Critical couplings of the well 1/(r(1 + r⁴)) in two dimensions, from Birman–Schwinger traces

In the continuum in two dimensions, H = −∇² − g v(r) (ħ = 1, mass ½), with v(r) = 1/(r(1 + r⁴)). Bound states with |m| = 1 appear at couplings g₁ < g₂ < …. Bound the first two from the sums Tₙ = Σⱼ gⱼ⁻ⁿ, then repeat for |m| = 2 and for |m| = 3.

Bounds are rounded outwards (lower ones down, upper ones up). Percentages come from the printed numbers.

At zero energy the radial function is r f, with f″ + 3f′/r = −g v f and f(0) = 1. It decays when the Jost function D(g) = f(∞) vanishes. Expanding f = Σ(−g)ⁿfₙ gives f₀ = 1 and fₙ₊₁(r) = ∫₀^r s v(s) [1 − (s/r)²] fₙ(s) ds/2, and these nested integrals were enclosed with piecewise Taylor polynomials in 1.6 s. With D = Σ(−g)ⁿdₙ:

d₁ = ∫ r v dr/2 ≈ 0.5553604
d₂ ≈ 0.1120756, d₃ ≈ 0.01190897, d₄ ≈ 0.0007861456, d₅ ≈ 0.00003547744, d₆ ≈ 1.165567×10⁻⁶

Decimals are shown rounded, and later steps use unrounded values. D is the determinant Π(1 − g/gⱼ) of a positive kernel, so T₁ = d₁, T₂ = d₁T₁ − 2d₂, and so on by Newton's identities:

T₂ ≈ 0.3084251375 − 0.2241511934 ≈ 0.08427394
T₃ ≈ 0.046802409 − 0.062242345 + 0.035726910 ≈ 0.02028697
T₄ ≈ 0.0112665812 − 0.0094450526 + 0.0066137699 − 0.0031445825 ≈ 0.005290716
T₅ ≈ 0.001408988, T₆ ≈ 0.0003775908

Positivity means Tₙ^(−1/n) < g₁ < Tₙ₋₁/Tₙ. By Bonferroni's inequalities, the first zero of D cut off at order n is a lower bound for odd n and an upper one for even n. A validated node count gives 3.720502 < g₁ < 3.720503, and brackets give each printed bound's relative error, from the middle of that interval.

n | Tₙ^(−1/n) | Tₙ₋₁/Tₙ | zero at order n
1 | 1.80 (52%) | none | 1.80 (52%)
2 | 3.44 (7.5%) | 6.59 (77%) | none
3 | 3.666 (1.5%) | 4.16 (12%) | 3.10 (17%)
4 | 3.707 (0.36%) | 3.84 (3.2%) | none
5 | 3.7172 (0.089%) | 3.755 (0.93%) | 3.688 (0.87%)
6 | 3.71960 (0.024%) | 3.732 (0.31%) | 3.7238 (0.089%)

Four traces also define a 2×2 Ritz problem, (T₁ − gT₂)(T₃ − gT₄) = (T₂ − gT₃)², or g² − 35.81041g + 121.3845 = 0. Its roots G₁ ≈ 3.79096 and G₂ ≈ 32.019 give g₁ ≤ 3.791, 1.7 times closer than T₃/T₄, and g₂ ≤ 32.1. Taking G₂⁻⁴ ≈ 9.51×10⁻⁷ out of T₄ raises that trace's bound from 3.70784 to g₁ ≥ 3.70801, which removes 1.3% of its error. Taking G₁⁻² ≈ 0.069583 out of T₂ gives g₂ ≥ 8.2, which is 26% below the node count's g₂ ≈ 11.090.

For |m| = 2, the kernel is [1 − (s/r)⁴]/4:
d₁ = ∫ r v dr/4 ≈ 0.2776802
d₂ ≈ 0.03272492, d₃ ≈ 0.002234714, d₄ ≈ 0.0001012442
T₂ ≈ 0.077106284 − 0.065449847 ≈ 0.01165644
T₃ ≈ 0.003236762 − 0.009087063 + 0.006704143 ≈ 0.0008538420
T₄ ≈ 0.000237095003 − 0.000381456023 + 0.000620535893 − 0.000404976755 ≈ 0.00007119812
Then g² − 97.32851g + 1003.492 = 0, so 10.88 ≤ g₁ ≤ 11.73 and, from T₃, 16.2 ≤ g₂ ≤ 85.7.

For |m| = 3, the kernel is [1 − (s/r)⁶]/6:
d₁ = ∫ r v dr/6 ≈ 0.1851201
d₂ ≈ 0.01536173, d₃ ≈ 0.0007699556, d₄ ≈ 0.00002645259
T₂ ≈ 0.0342694597 − 0.0307234523 ≈ 0.003546007
T₃ ≈ 0.0006564373 − 0.0028437646 + 0.0023098668 ≈ 0.0001225395
T₄ ≈ 0.0000226845222 − 0.0000544727947 + 0.0001425342735 − 0.0001058103736 ≈ 4.935627×10⁻⁶
Then g² − 192.7543g + 4067.163 = 0, so 21.21 ≤ g₁ ≤ 24.2 and, from T₃, 26.9 ≤ g₂ ≤ 169.

In these two cases node counts give g₁ ≈ 11.063 and 21.948, and g₂ ≈ 22.692 and 37.840, so g₂/g₁ goes from 2.98 to 2.05 and 1.72. Bargmann's 1/T₁ now falls short of g₁ by 67% and 75%, and T₂^(−1/2) by 16% and 23%. These intervals don't order the second |m| = 1 level and the first |m| = 3 level, which the node count puts at g ≈ 11.090 and 21.948.